Quantum bond vibrations in p-xylylene, C₈H₈

In a Su–Schrieffer–Heeger model without Coulomb terms, 8 π electrons in all, each of spin ½, move on 8 carbon atoms, bonded along 1–2–3–4–5–6, 2–8–7–5. The one-electron matrix h has −t on each of the 8 bonds, and each t is the coordinate of its own untruncated oscillator, with the potential (t − 1)²/κ and the quantum ω. In units of an unstrained bond's hopping, κ = 1 and ω = 0.1. Enclose the ground energy E, counted from the free oscillators' zero-point energy.

Bounds are rounded outwards (lower ones down, upper ones up), and both terms of a bond's energy are rounded so as to lower it. The tables' gaps come from the printed numbers.

At t = 1, det(x + h) = (x − 1)(x + 1)(x³ + x² − 3x − 1)(x³ − x² − 3x + 1). The occupied Hückel levels are −2.170, −1.481, −1.000, −0.311, which before rounding give −9.925. A Lewis structure that doubles 1–2, 3–4, 5–6, 7–8, at t = 2, gives E ≤ −4·3 = −12.

At any geometry the electrons' energy is at least −tr|X|, with X = h − μ, and tr|X| ≤ tr(A + XA⁻¹X)/2 for every matrix A > 0. That is quadratic in the t's, so H lies above a set of softened harmonic oscillators. For μ = 0 and a diagonal A, each atom adds −A/2. A bond gains −ct², with c the mean of 1/A on its two atoms, and its ground energy is −c/(1 − κc) + (ω/2)(√(1 − κc) − 1).
A = 2.4, as in McClelland's bound, gives E ≥ −8·1.2 − 8(0.7143 + 0.0119) = −15.4096. Better, take A = 1.8 on the two atoms with one bond, 2.4 on the four atoms with two bonds and 2.9 on the two atoms with three bonds:
two bonds of type 1–3: c = 235/522, 1 − κc = 287/522, energy −0.8189 − 0.013
two bonds of type 2–2: c = 5/12, 1 − κc = 7/12, energy −0.7143 − 0.0119
four bonds of type 2–3: c = 265/696, 1 − κc = 431/696, energy −0.6149 − 0.0107
So E ≥ −(2·1.8 + 4·2.4 + 2·2.9)/2 − 2·0.8319 − 2·0.7262 − 4·0.6256 = −15.1186.

From above, relaxing the bonds to t = 1 + κp, with p the bond order, moves the levels to −3.41, −2.34, −1.89, −0.82, at an elastic cost of 3.568. From the unrounded levels, that determinant gives E ≤ −13.367, and mixing in states with one phonon and one electron–hole pair gives E ≤ −13.393 (20 ms). The unrounded levels' HOMO–LUMO gap goes from 0.622 to 1.650. The tables give upper minus lower bound relative to the upper bound's gain over Hückel, here 3.468. The choice A = |X|, with μ at the Fermi level, makes the inequality exact at one geometry. At the relaxed one its diagonal is 1.62, 2.55, 2.15, 2.15, 2.55, 1.62, 2.15, 2.15. The first two rows are worked above, and each later bound is a separate certificate with a full matrix A.
A | E ≥ | gap
a number | −15.4096 | 58%
by number of bonds | −15.1186 | 50%
|X| with every t ≈ 1.61 | no bound: the oscillators are unstable | undefined
|X| at the relaxed geometry | −13.510 | 3.4%
optimized (6 ms) | −13.508 | 3.3%

At the relaxed geometry the comparison potential touches the true one and is convex, so for classical nuclei that geometry is the global minimum (to 10⁻⁶ in energy). The optimized A leaves frequencies of 0.46, 0.47, 0.60, 0.65, 0.71, 0.76, 0.77, 0.80 times ω. Against the determinant it loses 0.141, 1.2% of that in the potential's minimum and 98.8% in zero-point energy, while the phonon admixture gains 0.026. Uncertified:
bonds | Hückel p | relaxed t | mean t in the lower bound
1–2, 5–6 | 0.76 | 1.87 | 1.85
2–3, 2–8, 4–5, 5–7 | 0.45 | 1.35 | 1.35
3–4, 7–8 | 0.82 | 1.89 | 1.87

one change | range of relaxed t | E ≥, relaxed A | E ≥, optimized A | E ≤ | gap
ω = 0.03 | as above | −13.410 | −13.410 | −13.375 | 1.0%
ω = 0.3 | as above | −13.795 | −13.780 | −13.441 | 9.6%
ω = 0.5 | as above | −14.079 | −14.041 | −13.484 | 16%
ω = 1 | as above | −14.791 | −14.657 | −13.575 | 30%
κ = 0.1 | 1.04 to 1.08 | −10.279 | −10.279 | −10.261 | 5.4%
κ = 0.2 | 1.09 to 1.17 | −10.633 | −10.633 | −10.599 | 5.0%
κ = 0.3 | 1.13 to 1.25 | −10.988 | −10.988 | −10.940 | 4.7%
κ = 1.2 | 1.39 to 2.08 | −14.243 | −14.241 | −14.113 | 3.1%
κ = 1.5 | 1.45 to 2.37 | −15.354 | −15.352 | −15.208 | 2.7%